A Peierls distortion of the spinless t–V model on the chain at n = 1/2

Spinless fermions move on an infinite one-dimensional lattice with sites A and B in each cell. Each cell's bonds, with the far end's cell offset in brackets, are A–B, B–A(1). Each site has two bonds.

  H = Σ_bonds [−t T_ij + V q_i q_j],

with T_ij = c†_i c_j + h.c. and q_i = n_i − ½. Here t = 1 and V = 4. There are n = 1/2 fermions per site, or 1 per cell, and e is the ground-state energy per site. A static distortion multiplies t by 1 + u on A–B, and by 1 − u on B–A(1), at an elastic cost Ku² per site, with |u| ≤ 1. For which K does the minimum of Φ = e(u) + Ku² provably lie at u ≠ 0, and where?

Bounds on e, Φ and |u| are rounded outwards (lower ones down, upper ones up), and the limits on K down. Gaps come from the printed numbers.

Lower bounds come from Anderson's argument. In a symmetry-averaged state equivalent terms have equal means, so one cell of H has the same mean as any cluster operator h with the same total coefficient for each type of term. That mean is at least the lowest level of h over all particle numbers. All sites are equivalent. At u ≠ 0 only the symmetries that keep the distortion count, so some types split. The coefficients are optimized on the sites A0 B0 A1 B1 A2 B2, and then on A0 B0 A1 B1 A2 B2 A3 B3 A4 B4 A5 B5 A6, in 2 s a point. Sites are named by position, so B1 is site B of cell 1. Upper bounds are from matrix-product states of bond dimension up to 56. The gap between the two is given relative to the energy 1.2344 that the undistorted trial state gains over uncorrelated sites, filled at random. These have energy 0.

At u = 0, with sites numbered from 1 as listed, the coefficients on six sites round to
  h = −0.38(T_12 + T_56)/2 − 0.99(T_23 + T_45)/2 − 0.63 T_34 + 1.09(q_1 q_2 + q_5 q_6)/2 + 4.05(q_2 q_3 + q_4 q_5)/2 + 2.86 q_3 q_4.
With 0, 1, 2, … fermions the lowest levels are about 2.00, −1.20, −2.39, −2.571, −2.39, −1.20, 2.00. The proved minimum gives e ≥ −2.5706/2 = −1.2853.

At u = 0.5, the coefficients on six sites round to
  h = −0.41(T_12 + T_56)/2 − 1.09 T_34 − 0.5(T_23 + T_45)/2 + 0.32(q_1 q_2 + q_5 q_6)/2 + 3.68 q_3 q_4 + 4(q_2 q_3 + q_4 q_5)/2.
The levels are about 2.00, −1.95, −2.56, −2.753, −2.56, −1.95, 2.00. The proved minimum gives e ≥ −2.7526/2 = −1.3763.

The table's other lower bounds, including all those on 13 sites, come from separate certificates that are not shown. Unless stated otherwise, what follows uses the better lower bound in each row.
u | lower bound, 6 sites | lower bound, 13 sites | upper bound | gap
0 | −1.2853 | −1.2403 | −1.2344 | 0.48%
0.1 | −1.2894 | −1.2461 | – | –
0.2 | −1.3014 | −1.2624 | −1.2567 | 0.46%
0.3 | −1.3205 | −1.2868 | −1.2831 | 0.30%
0.4 | −1.3458 | −1.3172 | −1.3149 | 0.19%
0.5 | −1.3763 | −1.3520 | −1.3504 | 0.13%
0.6 | −1.4110 | −1.3901 | −1.3890 | 0.089%
0.8 | −1.4897 | −1.4734 | −1.4728 | 0.049%
1 | −1.5774 | −1.5639 | – | –

The lattice distorts if some trial state has Φ below the lower bound at u = 0:
  u = 0.2: (−1.2403 + 1.2567)/0.2² proves it for K < 0.410
  u = 0.3: (−1.2403 + 1.2831)/0.3² proves it for K < 0.475
  u = 0.4: (−1.2403 + 1.3149)/0.4² proves it for K < 0.466
  u = 0.5: (−1.2403 + 1.3504)/0.5² proves it for K < 0.440
  u = 0.6: (−1.2403 + 1.3890)/0.6² proves it for K < 0.413
  u = 0.8: (−1.2403 + 1.4728)/0.8² proves it for K < 0.363
So u ≠ 0 for every K < 0.475. The bound from six sites would reach K < 0.292. If the trial energy at u = 0 were exact, the limit would be 0.557.

A symmetry reverses u, and e is concave in u since H is linear in it. So between grid points e lies above the chords of the lower bounds. At K = 0.38 the best trial state has Φ ≤ −1.3504 + 0.38 × 0.5² ≤ −1.2554.
range of u | slope of the chord | Φ is at least | verdict
0 to 0.1 | −0.058 | −1.2426 | excluded
0.1 to 0.2 | −0.163 | −1.2472 | excluded
0.2 to 0.3 | −0.244 | −1.2526 | excluded
0.3 to 0.4 | −0.304 | −1.2564 | possible
0.4 to 0.5 | −0.348 | −1.2577 | possible
0.5 to 0.6 | −0.381 | −1.2571 | possible
0.6 to 0.8 | −0.4165 | −1.2533 | excluded
0.8 to 1 | −0.4525 | −1.2302 | excluded
Solving for the crossings, and rounding outwards, leaves 0.34 ≤ |u| ≤ 0.57.

At K = 0.26, u = 0.8 gives Φ ≤ −1.3064, which leaves 0.75 ≤ |u| ≤ 0.96. At K = 0.8, u = 0 gives Φ ≤ −1.2344, which leaves |u| ≤ 0.17. At K = 2, u = 0 gives Φ ≤ −1.2344, which leaves |u| ≤ 0.08.